Spin conditions in density-matrix bounds: H₂AlN, (6e, 6o)

The model geometry, chosen for the triplet, is planar C2v, with these bond lengths in Å: Al–N 1.89; each Al–H 1.59. Angle: H1–Al–H2 124°. H is the Coulomb Hamiltonian of 6 electrons in the 6 natural orbitals of a CASSCF/cc-pVDZ solution, averaged equally over ³A₂ and ¹A₁, with 8 inner orbitals (5 a₁, 1 b₁, 2 b₂) kept full. This finite model is defined by its integrals in double precision, and its lower bounds say nothing about the continuum.

Orbitals (C2v labels; main atomic weights; outer means beyond the valence shells):
1 (a₁): N 2s
2 (a₁): σ(Al–N); N 2p 79%, Al 3p 11%
3 (b₁): N 2pπ
4 (b₂): N 2p
5 (a₁): σ*(Al–N); Al 3p 26%, Al 3s 24%, N 2p 15%, non-valence 25%
6 (b₁): partly outer N p

The determinant Φ with occupations |221100⟩ and unpaired spins up lies at −297.4523 hartree. E is H's lowest triplet eigenvalue, in millihartree (mEh) from there, and −E will be called the correlation energy. How much does each way of imposing the spin tighten the lower bound, and can the bounds order the triplet and the singlet of this H?

Energy bounds are rounded outwards (lower ones down, upper ones up). The gaps and percentages that follow come from the printed numbers.

⟨H⟩ is linear in the one- and two-electron density matrices (the moments), so its minimum under conditions that every state obeys is a lower bound, here certified in interval arithmetic. The minimizing moments are called the optimum. With annihilators a, occupations n = a†a and their total N, ⟨B†B⟩ ≥ 0 for any linear combination B of monomials aa (D), a†a† (Q) or a†a (G). For aaa (T1) or a†aa (T2), the three-electron terms cancel in ⟨B†B + BB†⟩ ≥ 0. T2′ is ⟨B†B + CC†⟩ ≥ 0, where C is of type a†aa and B adds single annihilators to it.

Full CI (48 ³A₂ functions) gives a state Ψ with the leading weights |221100⟩ 0.978, |201120⟩ 0.0081, |210111⟩ 0.0076, |211110⟩ 0.0019, |022101⟩ 0.0012, |121110⟩ 0.00077 and occupations 1.995, 1.973, 0.994, 1.000, 0.028, 0.011. Ψ proves E ≤ −33.257 and is numerically exact, so a lower bound's gap to that is its own slack. The lowest singlet (¹A₁, led by |222000⟩ 0.915, |220200⟩ 0.042) is at most 9.102, the lowest quintet (⁵B₂, led by |211101⟩ 0.842, |121101⟩ 0.137) is at most 436.6 and the lowest septet (⁷B₂, led by |111111⟩ 1.00) is at most 1185.8.

With only ⟨X(N − 6)⟩ = 0, for X = 1 or a†a, every spin is admitted. ⟨X(S_z − 1)⟩ = 0 admits every S ≥ 1. ⟨S²⟩ = 2 on spin-averaged moments admits mixtures, such as 2/3 singlet and 1/3 quintet (2/3×0 + 1/3×6 = 2). Those trial states give 2/3×9.102 + 1/3×436.6 ≈ 151.6, which is above E, so this mixture does no harm. One can also fix ⟨S²⟩ together with any S_z of the triplet. In the top component, S_z = 1, which is Ψ's and has 4 ↑ and 2 ↓ electrons, ⟨S₋S₊⟩ = 2 − 1×2 = 0, so ⟨XS₊⟩ = 0 as well.

Lower bounds on E, with gaps over the correlation energy:
imposed | moments | DQG | DQG+T1 | DQG+T1+T2′ | seconds | ⟨S²⟩ at DQG
no spin | 135 | −46.62 (40%) | −39.19 (18%) | −33.575 (0.96%) | 0.2/0.2/0.8 | 1.99
S², averaged | 135 | −46.57 (40%) | −37.28 (12%) | −33.541 (0.85%) | 0.1/0.2/0.8 | 2.00
S_z = 1 alone | 314 | −35.028 (5.3%) | −33.578 (0.97%) | −33.264 (0.021%) | 0.3/0.6/2.8 | 2.00
S², S_z = 0 | 314 | −45.63 (37%) | −36.60 (10%) | −33.467 (0.63%) | 0.3/0.6/2.7 | 2.00
S², S_z = 1, S₊ | 314 | −34.874 (4.9%) | −33.564 (0.92%) | −33.263 (0.018%) | 0.4/0.6/2.8 | 2.00

The top component closes 88% of the averaged DQG gap.

Even in the top component, the DQG optimum violates T1, for example on orbitals 1 [N 2s], 2 [σ(Al–N)], 3 [N 2pπ], 5 [σ*(Al–N)] and 6 [partly outer N p]. Take B₁ = a₆↑a₂↓a₁↓ and B₂ = a₅↑a₃↓a₁↓ (braces are anticommutators).
rounded mean of | Ψ | DQG
{B₁†, B₁} = n₁↓n₂↓n₆↑ + (1−n₁↓)(1−n₂↓)(1−n₆↑) = 1 − n₁↓ − n₂↓ − n₆↑ + n₁↓n₂↓ + n₁↓n₆↑ + n₂↓n₆↑ | 0.0032 | 0.0048
{B₂†, B₂} = n₁↓n₃↓n₅↑ + (1−n₁↓)(1−n₃↓)(1−n₅↑) | 0.0008 | 0.0000
{B₁†, B₂} = [n₁↓ + (1−n₁↓)]a†₂↓a†₆↑a₅↑a₃↓ = a†₂↓a†₆↑a₅↑a₃↓ | −0.0003 | −0.0019
In the last column B₂ has a mean square of about zero, which by Cauchy–Schwarz leaves no room for such a cross term. For B = B₁ + 2B₂, ⟨B†B + BB†⟩ = 0.0048 + 4×0.0000 − 4×0.0019 = −0.0028, against 0.0052 in Ψ. Alone, this 2×2 block gives E ≥ −34.855, closing 1.2% of the gap.

There too, the DQG optimum violates T2, for example on orbitals 2 [σ(Al–N)], 3 [N 2pπ], 5 [σ*(Al–N)] and 6 [partly outer N p]. Take B₁ = a†₅↓a₃↑a₂↑, B₂ = a†₂↓a₅↑a₃↑ and B₃ = a†₃↓a₆↑a₃↑.
rounded mean of | Ψ | DQG
{B₁†, B₁} = n₂↑n₃↑(1−n₅↓) + (1−n₂↑)(1−n₃↑)n₅↓ = n₅↓ + n₂↑n₃↑ − n₂↑n₅↓ − n₃↑n₅↓ | 0.9812 | 0.9808
{B₂†, B₂} = (1−n₂↓)n₃↑n₅↑ + n₂↓(1−n₃↑)(1−n₅↑) | 0.0093 | 0.0094
{B₃†, B₃} = n₃↑(1−n₃↓)n₆↑ + (1−n₃↑)n₃↓(1−n₆↑) | 0.0009 | 0.0009
{B₁†, B₂} = [n₃↑ + (1−n₃↑)]a†₂↑a†₂↓a₅↓a₅↑ = a†₂↑a†₂↓a₅↓a₅↑ | −0.0895 | −0.0882
{B₁†, B₃} = −[n₃↑ + (1−n₃↑)]a†₂↑a†₃↓a₆↑a₅↓ = −a†₂↑a†₃↓a₆↑a₅↓ | −0.0001 | −0.0003
{B₂†, B₃} = −[n₃↑ + (1−n₃↑)]a†₃↓a†₅↑a₆↑a₂↓ = −a†₃↓a†₅↑a₆↑a₂↓ | 0.0003 | 0.0019
For B = B₁ + 9B₂ − 10B₃, the last column gives ⟨B†B + BB†⟩ = 0.9808 + 81×0.0094 + 100×0.0009 − 18×0.0882 + 20×0.0003 − 180×0.0019 = −0.0914, against 0.1615 in Ψ. Alone, this 3×3 block gives E ≥ −34.862, closing 0.7% of the gap.

With averaged moments, the DQG optimum violates T1, for example on orbitals 1 [N 2s], 3 [N 2pπ] and 6 [partly outer N p]. For B = a₆↑a₃↑a₁↑, {B†, B} = n₁↑n₃↑n₆↑ + (1−n₁↑)(1−n₃↑)(1−n₆↑) = 1 − n₁↑ − n₃↑ − n₆↑ + n₁↑n₃↑ + n₁↑n₆↑ + n₃↑n₆↑ has the mean 0.001 in the averaged Ψ, but −0.004 in that optimum.

The singlet is bounded with averaged moments and ⟨S²⟩ = 0. With the top component's bounds and the two trial energies, that encloses its height above the triplet.
conditions | singlet ≥ | at least | at most
DQG | 2.12 | 2.12 − (−33.257) = 35.377 | 9.102 − (−34.874) = 43.976
DQG+T1 | 5.61 | 5.61 − (−33.257) = 38.867 | 9.102 − (−33.564) = 42.666
DQG+T1+T2′ | 8.825 | 8.825 − (−33.257) = 42.082 | 9.102 − (−33.263) = 42.365
DQG proves that the triplet is the lower of the two in these orbitals, and the last rung pins the splitting to a width of 0.283, or 0.67% of the trial energies' difference.